The magnetization curve of the spin-(3/2, ½, ½, 3/2) Heisenberg tetramerized chain

Each cell n ∈ ℤ has spins aₙ, bₙ, cₙ and dₙ of lengths 3/2, ½, ½ and 3/2 (ħ = 1), and

H = H₀ − h Sᶻ_total, with H₀ = Σₙ [aₙ·bₙ + bₙ·cₙ + cₙ·dₙ + 2 dₙ·aₙ₊₁].

Bound M, the ground state's Sᶻ per cell, for h ≥ 0.

Bounds on energies, M and h are rounded outwards (lower ones down, upper ones up). Widths come from the printed bounds.

Let e(h) be the ground-state energy per cell. At h = 6.6, the translates of

K = a₁·b₁ + b₁·c₁ + c₁·d₁ + 2 d₁·a₂ − 0.75 aᶻ₁ − 5.85 aᶻ₂ − 6.6 bᶻ₁ − 6.6 cᶻ₁ − 6.6 dᶻ₁

add up to H. The lowest sectors of K begin at −19.938 for total Sᶻ = 5/2 (25 states), −20.173 for 7/2 (13), −20.257 for 9/2 (5) and −20.15 for 11/2 (1). So e(6.6) ≥ −20.257.

Below, L ≤ e comes in the same way from clusters of up to seven spins, with the best added operator that cancels between translates. These are separate certificates, which are not printed, and L(6.6) = −20.2136 improves on the bound from K. A matrix-product state with ⟨H₀⟩ ≤ ε and magnetization m (both rounded safely) gives e ≤ U = ε − hm, rounded up. Reversing all spins shows that M ≥ 0 for h > 0. A ground state at h is a trial state at h′, so (h′ − h)M ≤ U(h) − L(h′), and the best h′ on each side gives the last column. A cluster certificate proves M = 4 for h > 6.680.

h | ε | m | U | L | proved M
0 | −9.0934 | 0 | −9.0934 | −9.151 | within ±0.17
0.6 | −9.0123 | 0.1779 | −9.119 | −9.195 | 0 to 0.44
1.2 | −8.7287 | 0.4876 | −9.3138 | −9.378 | 0.19 to 0.79
1.8 | −7.9699 | 1 | −9.7699 | −9.787 | 0.65 to 1.03
2.4 | −7.9699 | 1 | −10.3699 | −10.383 | 0.97 to 1.28
3 | −5.1271 | 2 | −11.1271 | −11.1324 | 1.24 to 2.01
3.6 | −5.1271 | 2 | −12.3271 | −12.3289 | 1.991 to 2.003
4.2 | −5.1271 | 2 | −13.5271 | −13.5287 | 1.99 to 2.15
4.8 | −0.41235 | 3 | −14.81235 | −14.81312 | 2.13 to 3.01
5.4 | −0.41235 | 3 | −16.61235 | −16.61258 | 2.9987 to 3.0003
6 | −0.41235 | 3 | −18.41235 | −18.41252 | 2.9996 to 3.0021
6.6 | −0.4123 | 3 | −20.2123 | −20.2136 | 2.99 to 3.90
7.2 | 6.25 | 4 | −22.55 | −22.55 | 4

The trial energy −7.9699 − h exceeds L(1.8) by at most 0.0171 and L(2.4) by at most 0.0131, so 1 − 0.0171/(h − 1.8) ≤ M ≤ 1 + 0.0131/(2.4 − h) in between. For 1.95 ≤ h ≤ 2.25, this keeps M within 0.88 to 1.09, where 1 is 1/4 of saturation. The trial state at h = 1.8 has, averaged over n, ⟨aᶻₙ⟩ = 0.162, ⟨bᶻₙ⟩ = 0.338, ⟨cᶻₙ⟩ = 0.338, ⟨dᶻₙ⟩ = 0.162, ⟨aₙ·bₙ⟩ = −0.620, ⟨bₙ·cₙ⟩ = 0.043, ⟨cₙ·dₙ⟩ = −0.620 and ⟨dₙ·aₙ₊₁⟩ = −3.386.

The trial energy −5.1271 − 2h exceeds L(3) by at most 0.0053 and L(4.2) by at most 0.0016, so 2 − 0.0053/(h − 3) ≤ M ≤ 2 + 0.0016/(4.2 − h) in between. For 3.3 ≤ h ≤ 3.9, this keeps M within 1.982 to 2.006, where 2 is 1/2 of saturation. The trial state at h = 3 has, averaged over n, ⟨aᶻₙ⟩ = 0.555, ⟨bᶻₙ⟩ = 0.445, ⟨cᶻₙ⟩ = 0.445, ⟨dᶻₙ⟩ = 0.555, ⟨aₙ·bₙ⟩ = −0.129, ⟨bₙ·cₙ⟩ = 0.182, ⟨cₙ·dₙ⟩ = −0.129 and ⟨dₙ·aₙ₊₁⟩ = −2.526.

The trial energy −0.41235 − 3h exceeds L(4.8) by at most 0.00077 and L(6.6) by at most 0.00125, so 3 − 0.00077/(h − 4.8) ≤ M ≤ 3 + 0.00125/(6.6 − h) in between. For 5.25 ≤ h ≤ 6.15, this keeps M within 2.9982 to 3.0028, where 3 is 3/4 of saturation. The trial state at h = 4.8 has, averaged over n, ⟨aᶻₙ⟩ = 1.017, ⟨bᶻₙ⟩ = 0.483, ⟨cᶻₙ⟩ = 0.483, ⟨dᶻₙ⟩ = 1.017, ⟨aₙ·bₙ⟩ = 0.326, ⟨bₙ·cₙ⟩ = 0.230, ⟨cₙ·dₙ⟩ = 0.326 and ⟨dₙ·aₙ₊₁⟩ = −0.647.

At h = 6, the rows 5.4 and 6.6 give (−16.61258 + 18.41235)/0.6 ≤ M ≤ (−18.41235 + 20.2136)/0.6. That interval depends on the cluster (a run of sites in the order a₁, b₁, c₁, d₁, a₂, …) as follows.

best of up to three clusters of each length, by the sum of both L | L(5.4) | L(6.6) | M(6) | width, as a part of saturation | time
b₁…b₂ | −16.6152 | −20.228 | 2.995 to 3.027 | 0.80% | 0.2 s
a₁…b₂ | −16.61291 | −20.2136 | 2.9990 to 3.0021 | 0.078% | 1 s
first table (up to 7 spins) | −16.61258 | −20.2136 | 2.9996 to 3.0021 | 0.063% | 5 s

The rounded table can't prove an exactly flat plateau, but it limits how wide one can be. A state of magnetization M has ⟨H₀⟩ ≥ L + hM for every row of the first table. To be a ground state it must lie at or below every trial energy, which is possible only between the fields listed here for chosen values of M.

M | ⟨H₀⟩ ≥ | lowest h | highest h
0 | −9.151 | 0 | (−9.0123 + 9.151)/0.1779 ≤ 0.78
1 | −7.983 | (−7.983 + 8.7287)/(1 − 0.4876) ≥ 1.45 | (−5.1271 + 7.983)/(2 − 1) ≤ 2.86
2 | −5.1287 | (−5.1287 + 7.9699)/(2 − 1) ≥ 2.84 | (−0.41235 + 5.1287)/(3 − 2) ≤ 4.72
3 | −0.41252 | (−0.41252 + 5.1271)/(3 − 2) ≥ 4.71 | (6.25 + 0.41252)/(4 − 3) ≤ 6.67